Exactly solvable pieces for the spin-1/2 Heisenberg model on the columnar dimer square lattice, J = (1, 1/3, 1/2)

Spins 1/2 sit on the infinite columnar dimer square lattice. Its 2D cell has two sites (A1, A2), and A2(−1,0) is A2 shifted by (−1,0) cells. Each cell's four bonds form three symmetry classes:
class 1, J₁ = 1: A1–A2 (making dimers)
class 2, J₂ = 1/3: A1–A2(−1,0) (making dimers)
class 3, J₃ = 1/2: A1–A1(0,1), A2–A2(0,1) (making chains)
H = Σ J Sᵢ·Sⱼ counts each bond once, with ħ = 1. Bound the ground-state energy per site, e.

Decimal bounds are rounded outwards (lower ones down, upper ones up). Gaps and percentages come from the printed numbers.

Let cₖ be the mean of ⟨S·S⟩ over class k. The classes have 1/2, 1/2 and 1 bonds per site, so e = (1/2)c₁ + (1/6)c₂ + (1/2)c₃. An operator inequality on a small piece, averaged over its symmetry copies, constrains c₁, c₂ and c₃ in any state. Minimizing e under such constraints gives a lower bound. A piece's sites are numbered as listed, and a sum of spins shares its letter with its quantum number.

Single bonds allow −3/4 ≤ c₁, c₂, c₃ ≤ 1/4, so e ≥ −7/8, with the optimum c = (−3/4, −3/4, −3/4).

Stars.
(a) On the two-arm star {A1, A2, A2(−1,0)}, K = S₂+S₃ and T = S₁+K give S₁·K = (1/2)T(T+1) − (1/2)K(K+1) − 3/8, with minimum −1 at (K, T) = (1, 1/2) (next 0 at (0, 1/2), then 1/2 at (1, 3/2)). Its bonds 1–2 (class 1) and 1–3 (class 2) give c₁ + c₂ ≥ −1, which the last optimum's −3/2 violates.
(b) The two-arm star {A1, A2, A1(0,1)} has the levels of (a). Its bonds 1–2 (class 1) and 1–3 (class 3) give c₁ + c₃ ≥ −1, which the last optimum's −3/2 violates.
(c) On the three-arm star {A1, A2, A1(0,1), A1(0,−1)}, K = S₂+S₃+S₄ and T = S₁+K give S₁·K = (1/2)T(T+1) − (1/2)K(K+1) − 3/8, with minimum −5/4 at (K, T) = (3/2, 1) (next −3/4 at (1/2, 0), then 1/4 at (1/2, 1)). Its bonds 1–2 (class 1) and 1–3, 1–4 (class 3) give c₁ + 2c₃ ≥ −5/4, which the last optimum's −9/4 violates.
By (a), (b) and (c), e = (1/6)(c₁ + c₂) + (1/6)(c₁ + c₃) + (1/6)(c₁ + 2c₃) ≥ −1/6 − 1/6 − 5/24 = −13/24, now at c = (−3/4, −1/4, −1/4).

Complete multipartite pieces.
(d) On the square {A1, A2(0,1), A2, A1(0,1)} (opposite corners first), K = S₁+S₂, L = S₃+S₄ and T = K+L give K·L = (1/2)T(T+1) − (1/2)L(L+1) − (1/2)K(K+1), with minimum −2 at (K, L, T) = (1, 1, 0) (next −1 at (1, 1, 1)). Its bonds 1–3, 2–4 (class 1) and 1–4, 2–3 (class 3) give 2c₁ + 2c₃ ≥ −2, which the last optimum's −2 just meets.
They gain nothing, as c = (−3/4, −1/4, −1/4) still satisfies both inequalities kept for these pieces. The other is 2c₂ + 2c₃ ≥ −2, from equal weights on the square {A1, A2(−1,1), A1(0,1), A2(−1,0)} (opposite corners first).

Trial states give upper bounds.
Put A2 down and A1 up, reversing with each step along the second axis. Then 1 of 1, 1 of 1 and 2 of 2 bonds are antiparallel, so c = (−1/4, −1/4, −1/4) and e ≤ −7/24 < −0.2916.
On each antiparallel bond of class 1, with i up and j down, now apply exp(−2iθ SˣᵢSʸⱼ), and write s = sin θ, u = cos θ. These gates commute, and a partner of spin S shortens a site's mean spin by u^(2S). Summing 2S over a site's partners gives m = 1. With g = uᵐ⁻¹, a gated bond's ⟨S·S⟩ is multiplied by gᵢgⱼ + s(gᵢ + gⱼ), and any other's by u^(2S) for each partner that its ends don't share:
  c₁ = −1/4 − (1/2)s
  c₂ = −(1/4)u²
  c₃ = −(1/4)u²
At s = 0.75, c ≈ (−0.625, −0.109375, −0.109375) and e ≤ −0.3854.
Or isolate the bond {A1, A2}, repeated in every cell. Rotation-averaged ground states make all other bonds vanish. So e ≤ (−3/4)/2 = −3/8 = −0.375.

Each row keeps the pieces above it, except in the last column. Gaps run from the exact fractions above to the −0.3854 of the gated state, relative to its magnitude.
pieces added | inequalities kept for these pieces (the strongest for each left side) | e ≥ | gap | e ≥ from these and single bonds
single bonds | 6 | −0.8750 | 127% | −0.8750
stars | 8 | −0.5417 | 41% | −0.5417
complete multipartite pieces | 2 | −0.5417 | 41% | −0.6250
The last column also rests on:
  for complete multipartite pieces, e = (1/6)c₂ + (1/4)(2c₁ + 2c₃) ≥ −1/8 − 1/2 = −5/8
Of the inequalities kept in all rows together, five aren't printed above, as no bound in the table needs them.

So −0.5417 ≤ e ≤ −0.3854. The gated state leaves slack 0.2656 in (a), 0.2656 in (b) and 0.4063 in (c). Multiplied by 1/6, 1/6 and 1/6, that is 28%, 28% and 43% of the gap of 0.1563 (99% in all, owing to rounding). With e ≤ −0.3854, single bonds and the lettered inequalities force c₁ ≤ 0.209; −0.730 ≤ c₃ ≤ 0.063.

Varying J₃ alone also uses:
  2c₃ ≥ −1, from equal weights on the two-arm star {A1, A1(0,1), A1(0,−1)}
  c₁ + c₂ + 2c₃ ≥ −3/2, from equal weights on the four-arm star {A1, A2, A1(0,1), A1(0,−1), A2(−1,0)}
The bound is then a broken line:
J₃ | optimal c | e ≥
0 to 1 | (−3/4, −1/4, −1/4) | −5/12 − (1/4)J₃
1 to 2 | (−1/4, −1/4, −1/2) | −1/6 − (1/2)J₃